A nuclear rotor with a frozen quasiparticle at spin 33/2: bounds from sums of squares

A rigid core with rotational constants a_k = 6, 1, 3 carries a fixed angular momentum j = (0, 0, 11/2). Its energy is Σ a_k (S_k − j_k)², less the constant 90.75. On the 34 states of S = 33/2, with [S_x, S_y] = iS_z,
H = 6 S_x² + S_y² + 3 S_z² − 33 S_z.
Bound the lowest eigenvalue E.

Bounds are rounded outwards (lower ones down, upper ones up). Gaps and percentages come from the printed numbers, unless stated otherwise.

A coherent state along the unit vector n has ⟨S_x²⟩ = 264 n_x² + 8.25, so ⟨H⟩ = 1584 n_x² + 264 n_y² + 792 n_z² − 544.5 n_z + 82.5. At n = (0, √0.7296, 0.52), E ≤ 206.14. At the unrounded minimum the curvatures of ⟨H⟩/S are 46.98 and 160.0, so harmonic fluctuations would lower its 206.121 by (√160.0 − √46.98)²/4, to 197.726 (uncertified). With m the projection on the unrounded best n, the states m = 31/2 and 29/2 lie 103 and 202 above m = 33/2, and |⟨33/2|H|29/2⟩| ≈ 40.6. Mixing m ≥ 29/2 gives E ≤ 198.244, m ≥ 25/2 gives E ≤ 197.207, m ≥ 17/2 gives E ≤ 196.953 and m ≥ 1/2 gives E ≤ 196.933.

Berezin–Lieb. H is an integral over coherent-state projectors, which resolve the identity, of a function found by S_x → 17.5 n_x and S_x² → 17.5·18 n_x² − 8.75. So E is at least that function's minimum on the sphere. The function is 1890 n_x² + 315 n_y² + 945 n_z² − 577.5 n_z − 87.5. Adding −315 (n² − 1) and completing squares, E ≥ −87.5 + 315 − 288.75²/630 ≥ 95.15.

Real squares. Adding −1 times the Casimir S_x² + S_y² + S_z² = 288.75 gives H − 288.75 = 5 S_x² + 2 S_z² − 33 S_z. Completing each square, E ≥ 288.75 − 16.5²/2 ≥ 152.62. Equality would need the sharp values S_x = 0 and S_z = 8.25, against ΔS_x ΔS_y ≥ |⟨S_z⟩|/2 = 4.125.

Complex squares are positive too, and bring in the commutators:
A = 5.002 S_x + 0.1 iS_y, A†A = 25.020004 S_x² + 0.01 S_y² − 0.5002 S_z,
B = 2.002 S_z − 16.45, B†B = 4.008004 S_z² − 65.8658 S_z + 270.6025.
With −0.998 times the Casimir,
H − 288.1725 = 5.002 S_x² + 0.002 S_y² + 2.002 S_z² − 33 S_z = A†A/5.002 + B†B/2.002 + r S_y² − 16.45²/2.002,
where r = 0.002 − 0.1²/5.002 ≈ 8.0×10⁻⁷ > 0. So E ≥ 288.1725 − 16.45²/2.002 ≥ 153.00.

Diagonalization gives E ≤ 196.865, which is about 9.26 below the best coherent state's 206.121. Gaps are shares of that 9.26. The ground state's unrounded moments give ⟨A†A/5.002⟩ ≈ 20, ⟨B†B/2.002⟩ ≈ 24 and ⟨r S_y²⟩ ≈ 0.00016. The harmonic estimate is too high by 9.3%. The best sums of squares of polynomials of degree d in the spin give these bounds, beside the (uncertified) moments of their dual solutions. Each row has its own certificate, which isn't printed, so d = 1 can beat the rounded squares above.
d | operators | E ≥ | gap | ⟨S_x²⟩ | ⟨S_y²⟩ | ⟨S_z²⟩ | ⟨S_z⟩ | time
1 | 4 | 153.008 | 474% | 0.08 | 221.11 | 67.56 | 8.22 | 20 ms
2 | 9 | 195.292 | 17% | 3.65 | 194.40 | 90.70 | 8.88 | 60 ms
3 | 16 | 196.729 | 1.5% | 4.10 | 195.48 | 89.17 | 8.81 | 0.2 s
4 | 25 | 196.847 | 0.19% | 4.16 | 195.81 | 88.78 | 8.80 | 0.4 s
exact | – | 196.864 | – | 4.16 | 195.84 | 88.75 | 8.79 | –

For other spins, with the linear terms multiplied by S/16.5, the energy, that scale and each method's gap are below. The row S = 33/2 uses the figures above, and the others unrounded ones.
S | E ≤ | scale | Berezin–Lieb | real squares | d = 1 | d = 2
4 | 20.24 | 4.63 | 541% | 178% | 172% | 1.3%
8 | 59.78 | 6.10 | 814% | 324% | 319% | 12%
33/2 | 196.87 | 9.26 | 1098% | 478% | 474% | 17%
33 | 667.07 | 17.6 | 1143% | 510% | 508% | 8.8%
66 | 2423.97 | 34.4 | 1158% | 523% | 522% | 4.3%